Two-sided Dirac bounds for a muon bound to a uniformly charged Ag nucleus

In the continuum in three dimensions (ħ = c = 1, unit mass), the radial Dirac equations are G′ + κG/r = (1 + E − V)F and F′ − κF/r = (1 − E + V)G, with V = −0.343(3 − r²/9.61)/6.2 for r < 3.1 and −0.343/r beyond. This models a fixed nucleus with Z = 47, with rounded parameters and no other forces, and mc² is taken as 105.7 MeV. Bound the lowest level above −1 for κ = −1 (1s1/2), κ = −2 (2p3/2) and κ = 1 (2p1/2). Errors are relative to the binding energy 1 − E.

Bounds are rounded outwards (lower ones down, upper ones up). Errors come from the printed numbers.

Eliminating F shows that Q = ∫[(G′ + κG/r)²/(1 + E − V) + (1 − E + V)G²] dr vanishes on an eigenfunction. Its denominator is positive for E > −1, as V ≤ 0. Completing the square with any guess y(r) for −F/G gives Q ≥ ∫(1 + y²)(L − E)G² dr, where L = V + (1 − y² + y′ − 2κy/r)/(1 + y²). So E ≥ inf L. Since Q falls as E rises, any G with Q < 0 at a trial energy under 1 puts a level below it (Talman's minimax). Averages are taken in G². From a simple start, and with coefficients from convex optimization, each step adds the term that does best and can be rounded and proved in interval arithmetic, with near ties going to the shorter formula. A few of the others, picked by rank, are compared with it, using unrounded and uncertified optima. The tables give L at a few radii, the lower bound's error, and the time to round and prove it. Errors are measured from the middle of a validated node count's interval.

Take κ = −1 (1s1/2). As V ≥ −0.343/r, E ≥ √(1 − 0.343²) ≥ 0.9393 (36%).
1. With y = 0.16, L = V + (0.9744 + 0.32/r)/1.0256 ≥ 0.9399, tightest at r ≈ 3.0.
2. Adding e^(−0.5r) removes 77% of the error. That gain would be 90% as large with r/√(4 + r²) and 27% with 1/(0.2 + r). With y = 0.15 − 0.15e^(−0.5r), y′ + 2y/r = 0.3/r + 0.075(r − 4)e^(−0.5r)/r and L ≥ 0.9518, tightest at r ≈ 2.8 and 9.4.
3. Adding r/(0.5 + r) removes 37% of the error. That gain would be 88% as large with 1/(0.2 + r) and 4.5% with e^(−0.2r). With y = 0.3 − 0.247e^(−0.5r) − 0.162r/(0.5 + r), y′ + 2y/r = 0.6/r + 0.1235(r − 4)e^(−0.5r)/r − 0.324(3 + 4r)/(1 + 2r)² and L ≥ 0.9531, tightest at r ≈ 2.6 and 8.6.
A node count gives 0.9552720 < E < 0.9552721.
step | L(1) | L(2.8) | L(5.2) | L(8.7) | L(20) | error | time
1 | 1.1019 | 0.9407 | 0.9441 | 0.9465 | 0.9485 | 34% | 20 ms
2 | 0.9958 | 0.9519 | 0.9541 | 0.9519 | 0.9535 | 7.8% | 0.1 s
3 | 0.9593 | 0.9534 | 0.9560 | 0.9531 | 0.9571 | 4.9% | 0.2 s
G = r e^(−0.24r) has ⟨V⟩ ≈ −0.072076 and ⟨0.24²/(1.9564 − V)⟩ ≈ 0.028406, whose sum is below −0.0436, so E ≤ 0.9564 (2.5%). G = r e^(−0.3√(r² + 9)) has ⟨V⟩ ≈ −0.07556106 and ⟨(0.3r/√(9 + r²))²/(1.955285 − V)⟩ ≈ 0.03084522, whose sum is below −0.044715, so E ≤ 0.955285 (0.029%). The Schrödinger equation gives about 0.955566, rest mass included, which these bounds exclude even without the node count.

Take κ = −2 (2p3/2). As V ≥ −0.343/r, E ≥ √(1 − (0.343/2)²) ≥ 0.985184 (0.50%).
1. With y = 0.0864, L = V + (0.99253504 + 0.3456/r)/1.00746496 ≥ 0.98518, tightest at r = ∞.
A node count gives 0.98525764 < E < 0.98525765.
step | L(4) | L(8.1) | L(14) | L(21) | L(30) | error | time
1 | 0.985191 | 0.985186 | 0.985184 | 0.985183 | 0.985182 | 0.53% | 20 ms
G = r² e^(−0.17r) has ⟨V⟩ ≈ −0.029084328 and ⟨0.17²/(1.9852637 − V)⟩ ≈ 0.014347979, whose sum is below −0.0147363, so E ≤ 0.9852637 (0.041%). G = r² e^(−0.174√(r² + 2.25)) has ⟨V⟩ ≈ −0.029464500 and ⟨(0.174r/√(2.25 + r²))²/(1.9852592 − V)⟩ ≈ 0.014723695, whose sum is below −0.0147408, so E ≤ 0.9852592 (0.011%).

Take κ = 1 (2p1/2).
1. With y = −1.395/r + 0.082, y′ − 2y/r = 4.185/r² − 0.164/r and L ≥ 0.98444, tightest at r ≈ 11.
2. Adding r/(25 + r²) removes 77% of the error. That gain would be 96% as large with e^(−0.1r). With y = −1.3948/r + 0.087 − 0.082r/(25 + r²), y′ − 2y/r = 4.1844/r² − 0.174/r + 0.082(25 + 3r²)/(25 + r²)² and L ≥ 0.9848, tightest at r ≈ 20.
A node count gives 0.98491025 < E < 0.98491026.
step | L(3) | L(7.7) | L(13) | L(21) | L(30) | error | time
1 | 0.98784 | 0.98478 | 0.98448 | 0.98486 | 0.98523 | 3.1% | 0.1 s
2 | 0.98504 | 0.98481 | 0.98481 | 0.98481 | 0.98482 | 0.73% | 0.2 s
G = r² e^(−0.18r) has ⟨V⟩ ≈ −0.030779103 and ⟨(3/r − 0.18)²/(1.984919 − V)⟩ ≈ 0.015698088, whose sum is below −0.015081, so E ≤ 0.984919 (0.058%). G = r^2.01 e^(−0.178r) has ⟨V⟩ ≈ −0.030292087 and ⟨(3.01/r − 0.178)²/(1.9849157 − V)⟩ ≈ 0.015207770, whose sum is below −0.0150843, so E ≤ 0.9849157 (0.036%).

Without the node counts, the best bounds above put E(−2) − E(−1) between 3.16 and 3.40 MeV, and E(1) − E(−2) between −0.049 and −0.028 MeV, which fixes the sign of this spin–orbit splitting.